Energy bounds for the spin-3/2 XXZ chain with correlated random bonds

An infinite chain has spins Sₙ of length 3/2 (ħ = 1). A bond of type A adds 0.75 (SˣₙSˣₙ₊₁ + SʸₙSʸₙ₊₁) + 1.5 SᶻₙSᶻₙ₊₁ to H, and one of type B adds SˣₙSˣₙ₊₁ + SʸₙSʸₙ₊₁ + 2 SᶻₙSᶻₙ₊₁. The letters form a Markov chain: A follows A with probability 1/2, and follows B with probability 1. Bound the ground-state energy per site, e.

Bounds are rounded outwards (lower ones down, upper ones up). Gaps come from the printed bounds.

A and B have frequencies 2/3 and 1/3. Share each term equally among the windows of three spins that hold it. H is the sum of the windows' operators, so e is at least the mean of their lowest levels.

bonds | frequency | operator | lowest level
AA | 1/3 | 0.375 (Sˣ₁Sˣ₂ + Sʸ₁Sʸ₂) + 0.75 Sᶻ₁Sᶻ₂ + 0.375 (Sˣ₂Sˣ₃ + Sʸ₂Sʸ₃) + 0.75 Sᶻ₂Sᶻ₃ | −3.62874
AB | 1/3 | 0.375 (Sˣ₁Sˣ₂ + Sʸ₁Sʸ₂) + 0.75 Sᶻ₁Sᶻ₂ + 0.5 (Sˣ₂Sˣ₃ + Sʸ₂Sʸ₃) + Sᶻ₂Sᶻ₃ | −4.23804
BA | 1/3 | 0.5 (Sˣ₁Sˣ₂ + Sʸ₁Sʸ₂) + Sᶻ₁Sᶻ₂ + 0.375 (Sˣ₂Sˣ₃ + Sʸ₂Sʸ₃) + 0.75 Sᶻ₂Sᶻ₃ | −4.23804

So e ≥ −4.0350.

On four spins equal shares give −4.0087. Shares may depend on the word, if they still add up along the chain. These optimized and rounded ones do better:

bonds | frequency | operator | lowest level
AAA | 1/6 | 0.2 (Sˣ₁Sˣ₂ + Sʸ₁Sʸ₂) + 0.05 Sᶻ₁Sᶻ₂ + 0.35 (Sˣ₂Sˣ₃ + Sʸ₂Sʸ₃) + 1.4 Sᶻ₂Sᶻ₃ + 0.2 (Sˣ₃Sˣ₄ + Sʸ₃Sʸ₄) + 0.05 Sᶻ₃Sᶻ₄ | −3.5667
AAB | 1/6 | 0.2 (Sˣ₁Sˣ₂ + Sʸ₁Sʸ₂) + 0.05 Sᶻ₁Sᶻ₂ + 0.3 (Sˣ₂Sˣ₃ + Sʸ₂Sʸ₃) + 1.35 Sᶻ₂Sᶻ₃ + 0.25 (Sˣ₃Sˣ₄ + Sʸ₃Sʸ₄) + 0.1 Sᶻ₃Sᶻ₄ | −3.5623
ABA | 1/3 | 0.25 (Sˣ₁Sˣ₂ + Sʸ₁Sʸ₂) + 0.1 Sᶻ₁Sᶻ₂ + 0.5 (Sˣ₂Sˣ₃ + Sʸ₂Sʸ₃) + 1.8 Sᶻ₂Sᶻ₃ + 0.25 (Sˣ₃Sˣ₄ + Sʸ₃Sʸ₄) + 0.1 Sᶻ₃Sᶻ₄ | −4.7592
BAA | 1/6 | 0.25 (Sˣ₁Sˣ₂ + Sʸ₁Sʸ₂) + 0.1 Sᶻ₁Sᶻ₂ + 0.3 (Sˣ₂Sˣ₃ + Sʸ₂Sʸ₃) + 1.35 Sᶻ₂Sᶻ₃ + 0.2 (Sˣ₃Sˣ₄ + Sʸ₃Sʸ₄) + 0.05 Sᶻ₃Sᶻ₄ | −3.5623
BAB | 1/6 | 0.25 (Sˣ₁Sˣ₂ + Sʸ₁Sʸ₂) + 0.1 Sᶻ₁Sᶻ₂ + 0.25 (Sˣ₂Sˣ₃ + Sʸ₂Sʸ₃) + 1.3 Sᶻ₂Sᶻ₃ + 0.25 (Sˣ₃Sˣ₄ + Sʸ₃Sʸ₄) + 0.1 Sᶻ₃Sᶻ₄ | −3.5652

So e ≥ −3.9625.

From above, cut the chain into blocks in symmetrized ground states, so that cut bonds average to zero. For example, open blocks have ground energies −3.977 for A, −5.303 for B, −10.814 for AAA, −12.051 for AAB, −11.975 for ABA and −13.291 for BAB. Cuts chosen from left to right, each after seeing the bonds of the longest allowed block and the next bond, give e ≤ −2.209 for blocks of up to 2 spins, −3.045 for 4 and −3.357 for 6.

In the optimized lower bounds below, each window may pass to the next any operator on their common spins, which can beat the shares printed above. A gap is the distance to −3.357, as a fraction of |e| ≈ 3.357.

spins | words | equal shares | gap | optimized | gap | time
3 | 3 | −4.0350 | 20% | −3.964 | 18% | 0.5 s
4 | 5 | −4.0087 | 19% | −3.960 | 18% | 3 s

Hence −3.960 ≤ e ≤ −3.357. The lower bound comes from the optimized windows of four spins in this table, by a separate certificate that is not printed. As an uncertified estimate, a matrix-product state on a typical sample of 1500 bonds has −3.948 per site.